Quantum bond vibrations in an acyclic C₁₁H₁₃⁺ skeleton

In a Su–Schrieffer–Heeger model without Coulomb terms, 10 π electrons in all, each of spin ½, move on 11 carbon atoms, bonded along 1–2–3–4–5–6–7, 3–11, 4–8–9–10. The one-electron matrix h has −t on each of the 10 bonds, and each t is the coordinate of its own untruncated oscillator, with the potential (t − 1)²/κ and the quantum ω. In units of an unstrained bond's hopping, κ = 0.8 and ω = 0.1. Enclose the ground energy E, counted from the free oscillators' zero-point energy.

Bounds are rounded outwards (lower ones down, upper ones up), and both terms of a bond's energy are rounded so as to lower it. The tables' gaps come from the printed numbers.

At t = 1, det(x + h) = x(x² − 2)(x⁸ − 8x⁶ + 18x⁴ − 12x² + 2). The occupied Hückel levels are −2.165, −1.528, −1.414, −0.854, −0.501, which before rounding give −12.923. A Lewis structure that doubles 1–2, 3–11, 4–8, 6–7, 9–10, at t = 1.8, gives E ≤ −5·2.8 = −14.

At any geometry the electrons' energy is at least −tr|X| − μ, with X = h − μ, and tr|X| ≤ tr(A + XA⁻¹X)/2 for every matrix A > 0. That is quadratic in the t's, so H lies above a set of softened harmonic oscillators. For μ = 0 and a diagonal A, each atom adds −A/2. A bond gains −ct², with c the mean of 1/A on its two atoms, and its ground energy is −c/(1 − κc) + (ω/2)(√(1 − κc) − 1).
A = 2.2, as in McClelland's bound, gives E ≥ −11·1.1 − 10(0.7143 + 0.0102) = −19.345. Better, take A = 1.7 on the four atoms with one bond, 2.2 on the five atoms with two bonds and 2.6 on the two atoms with three bonds:
three bonds of type 1–2: c = 195/374, 1 − κc = 109/187, energy −0.8945 − 0.0119
one bond of type 1–3: c = 215/442, 1 − κc = 135/221, energy −0.7963 − 0.011
two bonds of type 2–2: c = 5/11, 1 − κc = 7/11, energy −0.7143 − 0.0102
three bonds of type 2–3: c = 60/143, 1 − κc = 95/143, energy −0.6316 − 0.0093
one bond of type 3–3: c = 5/13, 1 − κc = 9/13, energy −0.5556 − 0.0084
So E ≥ −(4·1.7 + 5·2.2 + 2·2.6)/2 − 3·0.9064 − 1·0.8073 − 2·0.7245 − 3·0.6409 − 1·0.564 = −18.9622.

From above, relaxing the bonds to t = 1 + κp, with p the bond order, moves the levels to −3.12, −2.36, −2.19, −1.48, −0.98, at an elastic cost of 3.701. From the unrounded levels, that determinant gives E ≤ −16.565, and mixing in states with one phonon and one electron–hole pair gives E ≤ −16.599 (20 ms). The unrounded levels' HOMO–LUMO gap goes from 0.501 to 0.984. The tables give upper minus lower bound relative to the upper bound's gain over Hückel, here 3.676. The choice A = |X|, with μ at the Fermi level, makes the inequality exact at one geometry. At the relaxed one its diagonal is 1.66, 2.07, 2.33, 2.28, 1.79, 2.13, 1.53, 1.79, 2.13, 1.53, 1.53. The first two rows are worked above, and each later bound is a separate certificate with a full matrix A.
A | E ≥ | gap
a number | −19.345 | 75%
by number of bonds | −18.9622 | 64%
|X| with every t ≈ 1.51 | no bound: the oscillators are unstable | undefined
|X| at the relaxed geometry | −16.760 | 4.4%
optimized (20 ms) | −16.752 | 4.2%

At the relaxed geometry the comparison potential touches the true one and is convex, so for classical nuclei that geometry is the global minimum (to 10⁻⁶ in energy). The optimized A leaves frequencies of 0.43, 0.46, 0.53, 0.53, 0.63, 0.69, 0.76, 0.78, 0.79, 0.82 times ω. Against the determinant it loses 0.187, 3.6% of that in the potential's minimum and 96.4% in zero-point energy, while the phonon admixture gains 0.034. Uncertified:
bonds | Hückel p | relaxed t | mean t in the lower bound
1–2 | 0.91 | 1.76 | 1.74
2–3 | 0.41 | 1.26 | 1.26
3–4 | 0.38 | 1.25 | 1.26
3–11 | 0.82 | 1.71 | 1.69
4–5, 4–8 | 0.60 | 1.50 | 1.49
5–6, 8–9 | 0.56 | 1.40 | 1.40
6–7, 9–10 | 0.81 | 1.68 | 1.67

one change | range of relaxed t | E ≥, relaxed A | E ≥, optimized A | E ≤ | gap
ω = 0.03 | as above | −16.624 | −16.624 | −16.576 | 1.3%
ω = 0.3 | as above | −17.149 | −17.093 | −16.658 | 12%
ω = 0.5 | as above | −17.537 | −17.408 | −16.708 | 18%
ω = 1 | as above | −18.508 | −18.130 | −16.808 | 34%
κ = 0.1 | 1.04 to 1.09 | −13.402 | −13.402 | −13.377 | 5.5%
κ = 0.2 | 1.07 to 1.18 | −13.880 | −13.880 | −13.833 | 5.2%
κ = 0.3 | 1.11 to 1.28 | −14.359 | −14.357 | −14.290 | 4.9%
κ = 1.2 | 1.34 to 2.15 | unstable | −18.684 | −18.470 | 3.9%
κ = 1.5 | 1.40 to 2.44 | unstable | −20.150 | −19.885 | 3.8%